Two atoms in a one-dimensional trap with a point barrier

Atoms A and B of masses 3 and 2 move on a continuous line, each in a harmonic trap with ħ = ω = 1, at whose centre sits a fixed point barrier C. Pairs repel by gδ(x − x′), with g(AB) = 10, g(AC) = 3 and g(BC) = 5. E is the second level of even parity.

Bounds are rounded outwards (lower ones down, upper ones up). Gaps come from the printed numbers.

In mass-scaled coordinates this is a plane oscillator, where a pair of reduced mass μ makes a δ line of strength γ = g√μ: 10√(6/5) = 10.954 for AB, 3√3 = 5.1962 for AC and 5√2 = 7.0711 for BC. Each ordering fills a wedge of angle φ, with cos²φ = (6/5) × 3/3² = 2/5 (50.768°) for BAC, cos²φ = (6/5) × 2/2² = 3/5 (39.232°) for ABC and φ = 90° for ACB. Free levels are 1, 3, 3, 3, 5, 5, 5, 5, …, and hard cores on all three pairs give 1 + 180°/50.768° in BAC, so 3 ≤ E ≤ 4.546.

In the free states with (2, 0), (1, 1) and (0, 2) quanta along and across AB, √π V = 10.954 × [[1, 0, 0], [0, 0, 0], [0, 0, 1/2]] + 5.1962 × [[17/50, 0.0693, 9/25], [0.0693, 18/25, 0.2771], [9/25, 0.2771, 11/25]] + 7.0711 × [[11/25, −0.2771, 9/25], [−0.2771, 18/25, −0.0693], [9/25, −0.0693, 17/50]] ≈ [[15.832, −1.599, 4.416], [−1.599, 8.832, 0.950], [4.416, 0.950, 10.168]], with eigenvalues 6.577, 9.912 and 18.343, so first order estimates 3 + 6.577/√π = 6.711, beyond even the hard-core value.

Weinstein weakens each line by letting it act on only n Hermite modes. With G their free resolvent, each negative eigenvalue of 1/γ + G(ε) is a level lifted above ε. Take ε = 3.19 and the mode exp(−x²/2), which leaves 2.69 for the motion across. On one line G = Γ(−1.095)/2Γ(−0.595) = −1.3902. Between lines √π G = Σⱼ C(2j, j) 4⁻ʲ cos²ʲφ/(2j + 1 − ε):
AB and AC: −1/2.19 − (1/5)/0.19 + (3/50)/1.81 + (1/50)/3.81 + (7/1000)/5.81 + …, so the whole series gives G = −0.8289
AB and BC: −1/2.19 − (3/10)/0.19 + (27/200)/1.81 + (27/400)/3.81 + (567/16000)/5.81 + …, so G = −1.0904
AC and BC: −1/2.19, so G = −0.2576.
On AB, AC and BC, 1/γ + G = [[0.0913 − 1.3902, −0.8289, −1.0904], [−0.8289, 0.1925 − 1.3902, −0.2576], [−1.0904, −0.2576, 0.1414 − 1.3902]], with eigenvalues −2.76, −0.969 and −0.015. Of four free levels under 3.19, one can stay, so E ≥ 3.19. At 3.24, [[−0.979, −0.699, −0.898], [−0.699, −0.878, −0.252], [−0.898, −0.252, −0.929]] lifts two of four, too few.

Rayleigh–Ritz with polynomials in each wedge's polar coordinates gives upper bounds. Gaps are relative to the shift from 3, about 1.20.
n | trial functions | lower | upper | gap | time
1 | hard cores | 3.19 | 4.55 | 113% | 70 ms
2 | 19 | 4.18 | 4.35 | 14% | 90 ms
4 | 61 | 4.19779 | 4.19798 | 0.016% | 0.11 s
8 | 127 | 4.197872 | 4.197908 | 0.0030% | 0.18 s
16 | 271 | 4.197895 | 4.197908 | 0.0011% | 0.53 s
32 | 433 | 4.1979032 | 4.1979075 | 0.00036% | 1.2 s
So 4.1979032 ≤ E ≤ 4.1979075. Eight modes give 3.000 without AB (whose trial ⟨V⟩ is 0.102), 3.477 without AC (whose trial ⟨V⟩ is 0.218) and 3.668 without BC (whose trial ⟨V⟩ is 0.002).

The same methods enclose the other low levels of this symmetry.
level | free | bounds (lower at n = 8) | all cores hard
lowest | 1 | [2.81885, 2.81980] | 1 + 180°/90.000° ≈ 3.000 in ACB
third | 3 | [4.75449, 4.75523] | 3 + 180°/90.000° ≈ 5.000 in ACB
fourth | 3 | [4.7811, 4.7837] | 1 + 360°/90.000° ≈ 5.000 in ACB
fifth | 5 | [5.278006, 5.278016] | 1 + 180°/39.232° ≈ 5.588 in ABC
sixth | 5 | [6.14342, 6.14356] | 3 + 180°/50.768° ≈ 6.546 in BAC

Scaling all couplings:
g(AB), g(AC), g(BC) | lower at n = 16 | upper
1, 0.3, 0.5 | 3.3045098 | 3.3045191
5, 1.5, 2.5 | 3.926478 | 3.926510
20, 6, 10 | 4.3686193 | 4.3686219
100, 30, 50 | 4.5111080 | 4.5111086